Band bottom of a body-centred cubic array of dots and antidots with space group I2₁3

A particle in the infinite continuum has H = −∇²/(4π²) + V. The cell is spanned by perpendicular vectors of length 1, with the extra translation (1/2, 1/2, 1/2). With centres in fractional coordinates, V = −5 in balls of radius 0.14 centred at (0.05, 0.05, 0.05), (0.05, 0.95, 0.45), (0.45, 0.05, 0.95) and (0.45, 0.95, 0.55); V = 5 in balls of radius 0.1 centred at (0.15, 0.35, 0.65), (0.15, 0.65, 0.85), (0.35, 0.35, 0.35) and (0.35, 0.65, 0.15); and V = 0 elsewhere. Bound its least energy E₀.

Bounds are rounded outwards (lower ones down, upper ones up), and each term in a sum's upper bound is rounded up. Percentage widths come from the printed numbers.

The balls fill f = 8×(4π/3)×0.14³ ≈ 0.091952 and 8×(4π/3)×0.1³ ≈ 0.03351 of the cell. So ⟨V⟩ ≈ −0.29221, its variance is σ² ≈ 3.0512, and −5 ≤ E₀ ≤ −0.292. Wave vectors are listed in the reciprocal basis, so exp(2πi G·r) is periodic for integers G = (h, j, l) with h + j + l even, and |G|² = h² + j² + l². The ground state is periodic, and every wave but the constant has kinetic energy t = |G|² ≥ 2. Temple's bound fails, since 2 − 5 doesn't exceed ⟨V⟩. Capping all those t at 2 lowers H to 2 + V minus 2 times the projector on the constant. So E is a lower bound if 2 + V − E is positive, with harmonic mean at least 2. At E = −3.278 that mean is 1/(0.091952/0.278 + 0.03351/10.278 + 0.874538/5.278) ≈ 2.0011.

The Fourier coefficients are V(G) = Σ V f F S, where F = 3(sin x − x cos x)/x³ at x = 2π|G| × radius, and S is the mean of exp(−2πi G·r) over the centres. Let w sum |V(G)|² over a set of equivalent G, so that by Parseval the w total σ². Off the constant, H ≥ t − 5, so by the Schur complement any E below −3 with Σ w/(t − 5 − E) ≤ ⟨V⟩ − E is a lower bound. Try E = −3.178, with F and w calculated from unrounded values:

G | count | t | x | F | S | w | w/(t − 1.822) ≤
(1, 1, 0) | 12 | 2 | 1.24, 0.89 | 0.854, 0.923 | −0.294i, 0.476i | 0.428165 | 2.4055
(2, 0, 0) | 6 | 4 | 1.76, 1.26 | 0.723, 0.851 | 0.809, −0.309 | 0.58744 | 0.2698
(2, 1, 1) | 24 | 6 | 2.15, 1.54 | 0.606, 0.782 | −0.173 − 0.238i, −0.452 − 0.147i | 0.0561 | 0.0135
(2, 2, 0) | 12 | 8 | 2.49, 1.78 | 0.503, 0.718 | 0.655, 0.095 | 0.2350 | 0.0381
(3, 1, 0) | 12 | 10 | 2.78, 1.99 | 0.412, 0.657 | −0.769i, 0.182i | 0.32957 | 0.0403
(3, 0, 1) | 12 | 10 | 2.78, 1.99 | 0.412, 0.657 | −0.182i, −0.769i | 0.0304 | 0.0038
(2, 2, 2) | 8 | 12 | 3.05, 2.18 | 0.332, 0.600 | 0.530 + 0.203i, −0.030 − 0.860i | 0.1663 | 0.0164
(3, 2, 1) | 24 | 14 | 3.29, 2.35 | 0.261, 0.546 | −0.452 − 0.147i, −0.173 + 0.238i | 0.0729 | 0.0060
(3, 1, 2) | 24 | 14 | 3.29, 2.35 | 0.261, 0.546 | −0.107 − 0.622i, 0.732 − 0.056i | 0.2691 | 0.0221

The remaining 0.87623, or 29% of σ², has t ≥ 16 and adds at most 0.0619. The total, 2.8774, is under ⟨V⟩ − E ≥ 2.8857, so E₀ ≥ −3.178, which beats −3.278.

Now keep all waves below t = Λ, and write [g] for a function's matrix in them. Schur's bound subtracts ([V²] − [V]²)/(Λ − 5 − E) from [V]. Capping the kinetic energy at Λ replaces [V] by [1/(Λ + V − E)]⁻¹ − Λ + E, since a positive g is at least [1/g]⁻¹. Either way, E is a lower bound if t plus that matrix has no eigenvalue below E.

waves | Λ | Ritz (upper) | Schur | capped | width/(⟨V⟩ − E₀) | time
1 | 2 | −0.29 | −3.86 | −3.28 | 430% | 7 ms
13 | 4 | −0.47 | −2.56 | −2.07 | 230% | 11 ms
55 | 10 | −0.78 | −1.35 | −1.17 | 56% | 18 ms
141 | 18 | −0.968 | −1.074 | −1.054 | 12% | 87 ms
381 | 34 | −0.981 | −1.020 | −1.018 | 5.3% | 0.8 s
959 | 62 | −0.988 | −1.004 | −1.003 | 2.2% | 12 s

So −1.003 ≤ E₀ ≤ −0.988. The table's percentages take ⟨V⟩ − E₀ as 0.69579. From 141 waves on, the width falls about as Λ^−1.4. The Ritz state has kinetic energy 0.93, and 39% and 0.39% of its weight in the two sets of balls, which fill 9.2% and 3.4%.

Second-order perturbation theory has Σw/t ≈ 0.2141 + 0.1469 + 0.0094 + 0.0294 + 0.0330 + 0.0030 + 0.0139 + 0.0052 + 0.0192, plus at most 0.0548. Its energy, in [−0.822, −0.766], is provably too high.

At other strengths:

V scaled by | ⟨V⟩ | capped, one wave | E₀ from 381 waves
−1 | 0.292 | −3.105 | [−0.167, −0.139]
0.25 | −0.073 | −0.215 | [−0.1072, −0.1057]
1 | −0.292 | −3.278 | [−1.018, −0.981]
4 | −1.169 | −18.202 | [−12.49, −12.05]